Uncertainty principles compared for a Coulomb-plus-quadratic potential in three dimensions

(a) A particle in three dimensions has H = −∇² + V with V = 2r² − 6/r (ħ²/2m = 1). E₀ is its lowest energy. Find which inequalities for the kinetic energy T bound E₀, and how well.
(b) E₀ is its lowest energy with angular momentum ℓ = 1. The rest is as in (a).

Bounds are rounded outwards (lower ones down, upper ones up). Gaps and percentages come from the rounded numbers as printed.

(a) The ground state has no node, so work among radial states. Here ∇²ψ = ψ″ + 2ψ′/r, with weight r².

The radial field r^q has divergence (q + 2)r^(q − 1), so Cauchy–Schwarz gives 4T⟨r^(2q)⟩ ≥ (q + 2)²⟨r^(q − 1)⟩². The power means ⟨r^k⟩^(1/k) grow with k.

Hardy, q = −1. T ≥ (1/4)⟨1/r²⟩, so H ≥ U = 2r² − 6/r + 1/(4r²), and
  r²(U + 36) = 2r⁴ + 36r² − 6r + 1/4 = 36(r − 1/12)² + 2r⁴ ≥ 0
gives E₀ ≥ −36.

Coulomb, q = 0. With s = 1/⟨1/r⟩, T ≥ 1/s², while ⟨r²⟩ ≥ s² and ⟨1/r⟩ = 1/s. So ⟨H⟩ ≥ F = 2s² − 6/s + 1/s², and
  s²(F + 44/5) = 2s⁴ + 44s²/5 − 6s + 1 = (s − 1/3)²(2s² + 4s/3 + 61/9) + (121/45)(s − 10/33)² ≥ 0
gives E₀ ≥ −44/5 = −8.8.

Heisenberg, q = 1. With s = √⟨r²⟩, T ≥ 9/(4s²). But ⟨1/r⟩ ≥ 1/s points the wrong way for −6/r, so the minimum of 2s² − 6/s + 9/(4s²), about −3.063, is not shown to be a bound. Numerically it lies above E₀.

Sharing T. A share α holds off the attraction, as αT − 6⟨1/r⟩ ≥ −9/α by q = 0, and the rest uses q = 1, with s = √⟨r²⟩ and T ≥ 9/(4s²). The best share is near 0.95. For α = 19/20 the rest is at least F = 2s² + 9/(80s²), and
  s²(F − 14/15) = 2s⁴ − 14s²/15 + 9/80 = 2(s² − 7/30)² + 13/3600 ≥ 0
gives E₀ ≥ −180/19 + 14/15 = −2434/285 > −8.541.

Upper bound. The mean energy of any trial state is at least E₀. The state ψ = e^(−ar) has ⟨rⁿ⁺¹⟩/⟨rⁿ⟩ = (n + 3)/(2a), and kinetic energy a². So ⟨H⟩ = a² + 6/a² − 6a, which has a minimum near a = 3.19, and a = 13/4 gives E₀ ≤ 169/16 + 96/169 − 39/2 = −22631/2704 < −8.369.

A more flexible state does better. Take ψ = (1 + 6r/5)φ with φ = e^(−4r), so that ψ′/φ = −24r/5 − 14/5. Averaging over the normalized φ², ⟨rⁿ⁺¹⟩/⟨rⁿ⟩ = (n + 3)/8, so ⟨1/r⟩ = 4, ⟨r⟩ = 3/8, ⟨r²⟩ = 3/16, ⟨r³⟩ = 15/128 and ⟨r⁴⟩ = 45/512. Then
  norm = ⟨36r²/25 + 12r/5 + 1⟩ = 27/100 + 9/10 + 1 = 217/100
  kinetic = ⟨576r²/25 + 672r/25 + 196/25⟩ = 108/25 + 252/25 + 196/25 = 556/25
  potential = ⟨72r⁴/25 + 24r³/5 + 2r² − 216r/25 − 72/5 − 6/r⟩ = 81/320 + 9/16 + 3/8 − 81/25 − 72/5 − 24 = −64719/1600
and E₀ ≤ (556/25 − 64719/1600)/(217/100) = −29135/3472 < −8.391.

So −8.541 ≤ E₀ ≤ −8.391, a gap of 1.5% of the kinetic energy (10.1). Numerically (uncertified) E₀ ≈ −8.3957. On the same scale the lower bounds −36.000, −8.800 and −8.541 miss it by 273%, 4.0% and 1.4%, and the upper bounds −8.369 and −8.391 by 0.26% and 0.047%.

(b) Writing ψ = rYf(r), with Y a spherical harmonic, makes f a radial function in 5 dimensions, with ∇²f = f″ + 4f′/r and weight r⁴.

The radial field r^q has divergence (q + 4)r^(q − 1), so Cauchy–Schwarz gives 4T⟨r^(2q)⟩ ≥ (q + 4)²⟨r^(q − 1)⟩².

Hardy, q = −1. T ≥ (9/4)⟨1/r²⟩, so H ≥ U = 2r² − 6/r + 9/(4r²), and
  r²(U + 46/15) = 2r⁴ + 46r²/15 − 6r + 9/4 = 2(r² − 5/12)² + (71/15)(r − 45/71)² + 7/5112 ≥ 0
gives E₀ ≥ −46/15 > −3.067.

Coulomb, q = 0. With s = 1/⟨1/r⟩, T ≥ 4/s², while ⟨r²⟩ ≥ s² and ⟨1/r⟩ = 1/s. So ⟨H⟩ ≥ F = 2s² − 6/s + 4/s², and
  s²(F + 11/100) = 2s⁴ + 11s²/100 − 6s + 4 = 2(s² − 4/5)² + (225/68)(s − 68/75)² + s²/850 ≥ 0
gives E₀ ≥ −11/100 = −0.11.

Heisenberg, q = 1. With s = √⟨r²⟩, T ≥ 25/(4s²). But ⟨1/r⟩ ≥ 1/s points the wrong way for −6/r, so the minimum of 2s² − 6/s + 25/(4s²), about 2.131, is not shown to be a bound. Numerically it lies above E₀.

Sharing T. A share α holds off the attraction, as αT − 6⟨1/r⟩ ≥ −9/(4α) by q = 0, and the rest uses q = 1, with s = √⟨r²⟩ and T ≥ 25/(4s²). The best share is near 0.62. For α = 3/5 the rest is at least F = 2s² + 5/(2s²), and
  s²(F − 40/9) = 2s⁴ − 40s²/9 + 5/2 = 2(s² − 10/9)² + 5/162 ≥ 0
gives E₀ ≥ −15/4 + 40/9 = 25/36 > 0.694.

Upper bound. The state f = e^(−a²r²/2) has ⟨rⁿ⁺²⟩/⟨rⁿ⟩ = (n + 5)/(2a²) and ⟨r⟩ = 8/(3√π·a), and kinetic energy 5a²/2. So ⟨H⟩ = 5a²/2 + 5/a² − 8a/√π, which has a minimum near a = 1.50, and a = 3/2 gives E₀ ≤ 45/8 + 20/9 − 12/√π = 565/72 − 12/√π < 1.077.

A more flexible state does better. Take f = (1 + 5r)φ with φ = e^(−10r/3), so that f′/φ = 5/3 − 50r/3. Averaging over the normalized φ², ⟨rⁿ⁺¹⟩/⟨rⁿ⟩ = 3(n + 5)/20, so ⟨1/r⟩ = 5/3, ⟨r⟩ = 3/4, ⟨r²⟩ = 27/40, ⟨r³⟩ = 567/800 and ⟨r⁴⟩ = 1701/2000. Then
  norm = ⟨25r² + 10r + 1⟩ = 135/8 + 15/2 + 1 = 203/8
  kinetic = ⟨2500r²/9 − 500r/9 + 25/9⟩ = 375/2 − 125/3 + 25/9 = 2675/18
  potential = ⟨50r⁴ + 20r³ + 2r² − 150r − 60 − 6/r⟩ = 1701/40 + 567/40 + 27/20 − 225/2 − 60 − 10 = −2489/20
and E₀ ≤ (2675/18 − 2489/20)/(203/8) = 8698/9135 < 0.953.

So 0.694 ≤ E₀ ≤ 0.953, a gap of 4.5% of the kinetic energy (5.80). Numerically (uncertified) E₀ ≈ 0.9084. On the same scale the lower bounds −3.067, −0.110 and 0.694 miss it by 69%, 18% and 3.7%, and the upper bounds 1.077 and 0.953 by 2.9% and 0.77%.